Ground state of a quantum tree with five Dirichlet ends

The wires are AB, BC, CD, CE, DF, FG, FH, GI, GJ, IK, IL, BO, DO, EO, EO, FO of length 1. On each, the Hamiltonian is −d²/dx². At an end marked O, ψ = 0. At the vertices A to L, ψ is continuous and its outgoing slopes add up to zero. Bound the lowest level λ₁.

Bounds are rounded outwards (lower ones down, upper ones up), and the tabulated energies are rounded up. Gaps come from the printed bounds.

The total length is 16, and cutting AB, FG, FH, GI, GJ, IK or IL would isolate a part from O, so rearrangement onto an interval with one free end gives λ₁ ≥ π²/1024 ≥ 0.00963.

The torsion function w solves −w″ = 1. Its vertex values, named after the vertices, obey Σ(own − neighbour's)/ℓ = Σℓ/2, summed over a vertex's wires, of lengths ℓ:

2A − 2B = 1
−2A + 6B − 2C = 3
−2B + 6C − 2D − 2E = 3
−2C + 6D − 2F = 3
−2C + 6E = 3
−D + 4F − G − H = 2
−2F + 6G − 2I − 2J = 3
−2F + 2H = 1
−2G + 6I − 2K − 2L = 3
−2G + 2J = 1
−2I + 2K = 1
−2I + 2L = 1

So (A, B, C, D, E, F, G, H, I, J, K, L) = (309, 256, 300, 332, 153, 537, 1014, 590, 1279, 1067, 1332, 1332)/106.

wire | ℓ | w, with x from the first end | maximum | ∫w | ∫w²
AB | 1 | 309/106 − x²/2 | 2.915 at A | 2.748 | 7.6
BC | 1 | 128/53 + 97x/106 − x²/2 | 2.834 at x = 97/106 | 2.706 | 7.3
CD | 1 | 150/53 + 85x/106 − x²/2 | 3.152 at x = 85/106 | 3.064 | 9.4
CE | 1 | 150/53 − 47x/53 − x²/2 | 2.830 at C | 2.220 | 5.1
DF | 1 | 166/53 + 129x/53 − x²/2 | 5.066 at F | 4.182 | 17.8
FG | 1 | 537/106 + 5x − x²/2 | 9.566 at G | 7.399 | 56.4
FH | 1 | 537/106 + x − x²/2 | 5.566 at H | 5.399 | 29.2
GI | 1 | 507/53 + 3x − x²/2 | 12.07 at I | 10.899 | 119.3
GJ | 1 | 507/53 + x − x²/2 | 10.07 at J | 9.899 | 98.0
IK | 1 | 1279/106 + x − x²/2 | 12.566 at K | 12.399 | 153.8
IL | 1 | 1279/106 + x − x²/2 | 12.566 at L | 12.399 | 153.8
BO | 1 | 128/53 − 203x/106 − x²/2 | 2.415 at B | 1.291 | 2.2
DO | 1 | 166/53 − 279x/106 − x²/2 | 3.132 at D | 1.649 | 3.5
EO | 1 | 153/106 − 50x/53 − x²/2 | 1.443 at E | 0.805 | 0.8
EO | 1 | 153/106 − 50x/53 − x²/2 | 1.443 at E | 0.805 | 0.8
FO | 1 | 537/106 − 242x/53 − x²/2 | 5.066 at F | 2.616 | 9.0

For a positive function, the least value of −w″/w is a lower bound (Barta), so λ₁ ≥ 1/max w ≥ 0.07957. As a trial state, w gives λ₁ ≤ ∫w/∫w² ≈ 80.48/674.0, at most 0.1195.

A bound on λ₂ comes from the trace of the Green function. Between vertices it is the inverse R of the conductance matrix, and 53R has the lower triangle

A: 87
B: 34 34
C: 15 15 30
D: 6 6 12 26
E: 5 5 10 4 21
F: 3 3 6 13 2 33
G: 3 3 6 13 2 33 86
H: 3 3 6 13 2 33 33 86
I: 3 3 6 13 2 33 86 33 139
J: 3 3 6 13 2 33 86 33 86 139
K: 3 3 6 13 2 33 86 33 139 86 192
L: 3 3 6 13 2 33 86 33 139 86 139 192

Setting ψ = 0 at all vertices lowers no level, and reduces Σ1/λₙ by T = Σℓ(Rᵤᵤ + Rᵤᵥ + Rᵥᵥ)/3 = (155 + 79 + 68 + 61 + 72 + 152 + 152 + 311 + 311 + 470 + 470 + 34 + 26 + 21 + 21 + 33)/159 = 812/53. It leaves the lowest levels π² and π². So 1/λ₁ ≤ T + 1/π², or λ₁ ≥ 0.06484, and 1/λ₂ ≤ T + 2/π² − 1/0.1195, or λ₂ ≥ 0.139.

The energy of w is 80.48/674.0 ≈ 0.1194, and its variance is 16/674.0 − 0.1194² ≈ 0.00948. Temple's bound is 0.1194 − 0.00948/(0.139 − 0.1194), which leaves nothing. Each further step solves −v″ = w and replaces w by v. The table gives its energy and variance, and Temple's bound both with λ₂ ≥ 0.139 and with λ₂ ≥ 0.531, which an exact count of levels proves.

step | upper | variance | lower, with 0.139 | with 0.531 | smaller gap/upper | time so far
1 | 0.11941 | 0.00948 | no bound | 0.0963 | 19% | <1 ms
2 | 0.10466 | 0.00024932 | 0.09739 | 0.10407 | 0.56% | 3 ms
3 | 0.1041023 | 9.4×10⁻⁶ | 0.103832 | 0.104080 | 0.021% | 5 ms
4 | 0.104081107 | 3.6×10⁻⁷ | 0.10407079 | 0.10408026 | 0.00081% | 8 ms